Saturation field of competing exchange on a 1/2-depleted face-centred cubic lattice, J = (1, 0.4, −1, 0.8)

Spins 1/2 sit on an infinite face-centred cubic lattice with 1/2 of its sites removed. Its 3D cell has four sites (A1 to A4), and A3(1,0,0) is A3 shifted by (1,0,0) cells. Each cell's ten bonds form four symmetry classes:
class 1, J₁ = 1: A1–A3, A1–A3(1,0,0), A2–A4, A2–A4(−1,0,0) (making chains)
class 2, J₂ = 0.4: A1–A4, A2–A3 (making dimers)
class 3, J₃ = −1: A1–A4(0,1,1), A2–A3(0,−1,0) (making dimers)
class 4, J₄ = 0.8: A1–A2, A3–A4(−1,0,0) (making dimers)
H = Σ J Sᵢ·Sⱼ − h Σ Sᶻᵢ counts each bond once, with ħ = 1. Bound h*, the least h at which the fully polarized state is a ground state.

Bounds are rounded outwards (lower ones down, upper ones up), and a tiny safety margin can shift even round values. Gaps come from the printed bounds.

Let p₁, p₂, p₃, p₄ average the singlet projector Π = 1/4 − S·S by class, and n average ν = 1/2 − Sᶻ. A cell's energy exceeds the polarized state's by −4p₁ − 0.8 p₂ + 2p₃ − 1.6 p₄ + 4hn. Since 0 ≤ Πᵢⱼ ≤ νᵢ + νⱼ, and the antiferromagnetic couplings sum to 3.2 at A1, h* ≤ 3.2.

Give a magnon, or one flipped spin, the amplitudes u = 1, −1, −1, 1 on A1, A2, A3, A4 in every cell. A bond's Π is then (Δu)²/2, and by class Σ(Δu)² is 4 × 2² = 16, 0, 0 and 2 × 2² = 8. So h* ≥ (16 + 0.8 × 8)/(2 × 4) = 14/5 = 2.8.

A search for compact bound states of two, three or four magnons found none that beats one magnon.

Spread the coefficients of −4p₁ − 0.8 p₂ + 2p₃ − 1.6 p₄ + 4hn over a cluster to make an operator W, perhaps with added terms whose weights cancel over equivalent places. If W ≥ 0, then summing its symmetry copies shows that no state lies below the polarized one, so h* ≤ h. Here is one of 12 clusters tried with tuned weights, the best trade-off of bound and simplicity in its size range:
I, a class-2 bond with two of its six neighbours and two further sites: A1, A4, A2, A3(1,0,0), A3(0,−1,0), A2(1,1,0)
The table has the best h at which a search by Newton's method certified each, to 0.001, with the number of free weights in brackets.
cluster | sites | equal weights | tuned weights | added pair terms | added three-site terms | gap relative to 2.800 | seconds
I | 6 | 3.909 | 2.801 (2) | none free | none free | 0.036% | 0.7

At h = 2.81, number the sites of I from 1 to 6 and share out these weights evenly:
Π, class 1, total −4: −4 over 1–4, 2–3
Π, class 2, total −0.8: −0.8 over 1–2
Π, class 3, total 2: 2 over 3–5, 4–6
Π, class 4, total −1.6: −1.6 over 1–3, 2–4
ν, total 11.24: 5.6 over 1, 2; 5.64 over 3, 4; 0 over 5, 6
With 1 to 6 flipped spins, W's lowest levels are 0.0066, 0.21, 0.54, 1.4, 5.8, 11. Interval Cholesky factorization proves W ≥ 0.0066 outside the polarized state, where it vanishes, so h* ≤ 2.81. The table's 2.801 comes from a separate certificate at that h, with the weights tuned to seven decimals.

The best upper bound is the table's entry for I with tuned weights, whose certificate isn't printed. So 2.800 ≤ h* ≤ 2.801. The two sides are only 0.001 apart.